Effective mass along ∇y from the ground state's density, in a rectangular lattice with plane group pg

In the infinite continuum, H = −∇² + (∇²√ρ)/√ρ has ground state √ρ, where

ρ = 1 − 0.25 C₁ − 0.4 C₂ + 0.5 C₃
C₁ = cos x
C₂ = sin x cos y
C₃ = sin 2y

The coordinates are the phases of the reciprocal basis vectors, in which ∇² = ∂x² + 0.75∂y². For small k along ∇y the lowest band is φ|k|². Bound φ = m/m*, which is also a mean-field condensate's superfluid fraction at this density.

Bounds are rounded outwards (lower ones down, upper ones up). Percentages come from the printed numbers.

For periodic u, the state √ρ exp(iκ(y + u)) has energy κ²J, where J = ⟨ρ|∇(y + u)|²⟩ is a mean over the cell. The best u is exact to order κ², so φ = min J/0.75. Subdividing the cell proves 0.11 ≤ ρ ≤ 1.89, so φ ≥ 0.11. By Cauchy–Schwarz, any conserved current also gives a lower bound. A uniform one gives φ ≥ 1/⟨1/ρ⟩ ≥ 0.70, and straight streamlines (Leggett) the mean of each line's harmonic mean, φ ≥ 0.77. At fixed y, ρ averages to 1 + 0.5 sin 2y, so the best u(y) gives the harmonic mean of that, φ ≤ 0.87.

Any u has a residual r = ∇·ρ∇(y + u), and correcting it would lower J by exactly ⟨r (−∇·ρ∇)⁻¹ r⟩. Replacing ρ there by its extremes puts the minimum between J − R/0.11 and J − R/1.89, where R = ⟨r (−∇²)⁻¹ r⟩. These nine waves are needed, with −∇²f = tf:

wave | t | mean square
f₁ = sin x sin y | 1.75 | 1/4
f₂ = cos 2y | 3 | 1/2
f₃ = sin x cos y | 1.75 | 1/4
f₄ = sin 2y | 3 | 1/2
f₅ = cos x cos 2y | 4 | 1/4
f₆ = sin 2x sin y | 4.75 | 1/4
f₇ = cos 2x sin 2y | 7 | 1/4
f₈ = sin x cos 3y | 7.75 | 1/4
f₉ = sin 4y | 12 | 1/2

∇y·∇C₁ = 0, ∇y·∇C₂ = −0.75 f₁ and ∇y·∇C₃ = 1.5 f₂. So u = 0 has r = 0.3 f₁ + 0.75 f₂ and R = 0.3²×(1/4)/1.75 + 0.75²×(1/2)/3 ≈ 0.1066, giving −0.30 ≤ φ ≤ 0.93, which gains nothing from below. Next vary u in f₁ and f₂.

−∇·(C₁∇f₁) = (11/8) f₆
−∇·(C₂∇f₁) = (3/8) f₄ − (7/8) f₇
−∇·(C₃∇f₁) = (1/8) f₃ − (13/8) f₈
−∇·(C₁∇f₂) = 3 f₅
−∇·(C₂∇f₂) = (3/4) f₃ + (9/4) f₈
−∇·(C₃∇f₂) = 3 f₉

With coefficients c₁ and c₂, J = 0.75 − 0.15 c₁ − 0.75 c₂ + 0.4375 c₁² + 1.5 c₂². Near its minimum, u = 0.17 f₁ + 0.25 f₂ has J ≈ 0.643 and
r = 0.0025 f₁ + 0.064375 f₃ + 0.0255 f₄ + 0.1875 f₅ + 0.0584375 f₆ − 0.0595 f₇ + 0.363125 f₈ − 0.375 f₉.
Then R ≈ 0.01332 (its largest parts being 44% from f₉, 32% from f₈ and 16% from f₅), so 0.69 ≤ φ ≤ 0.85. The best u has the symmetry of ∇y·∇ρ, and all such waves up to a cutoff give:

symmetrized waves in u | J/0.75 ≤ | φ ≥ | φ ≤ | width/(1 − φ) | time
5 with t ≤ 3 | 0.86 | 0.70 | 0.85 | 88% | 1 ms
14 with t ≤ 7.75 | 0.847 | 0.753 | 0.842 | 52% | 1 ms
32 with t ≤ 16.75 | 0.835 | 0.811 | 0.834 | 14% | 1 ms
72 with t ≤ 39 | 0.8310 | 0.8278 | 0.8308 | 1.8% | 1 ms
161 with t ≤ 87.75 | 0.83029 | 0.83002 | 0.83028 | 0.15% | 2 ms
360 with t ≤ 196 | 0.8302266 | 0.8302208 | 0.8302263 | 0.0032% | 7 ms

So 1.2044908 ≤ m*/m ≤ 1.2044989. Second order in ρ − 1 gives 1 − 0.1066/0.75, which is provably too high, by about 16% of 1 − φ. Along ∇x, φ lies in [0.939, 0.940], so that direction is lighter.

Changing the modulation gives:

ρ | second order | certified φ
1 − 0.125 C₁ − 0.2 C₂ + 0.25 C₃ | 0.964 | [0.963, 0.964]
1 − 0.4 C₂ + 0.5 C₃ | 0.858 | [0.837, 0.838]
1 − 0.25 C₁ + 0.5 C₃ | 0.875 | [0.861, 0.862]
1 − 0.25 C₁ − 0.4 C₂ | 0.983 | [0.982, 0.983]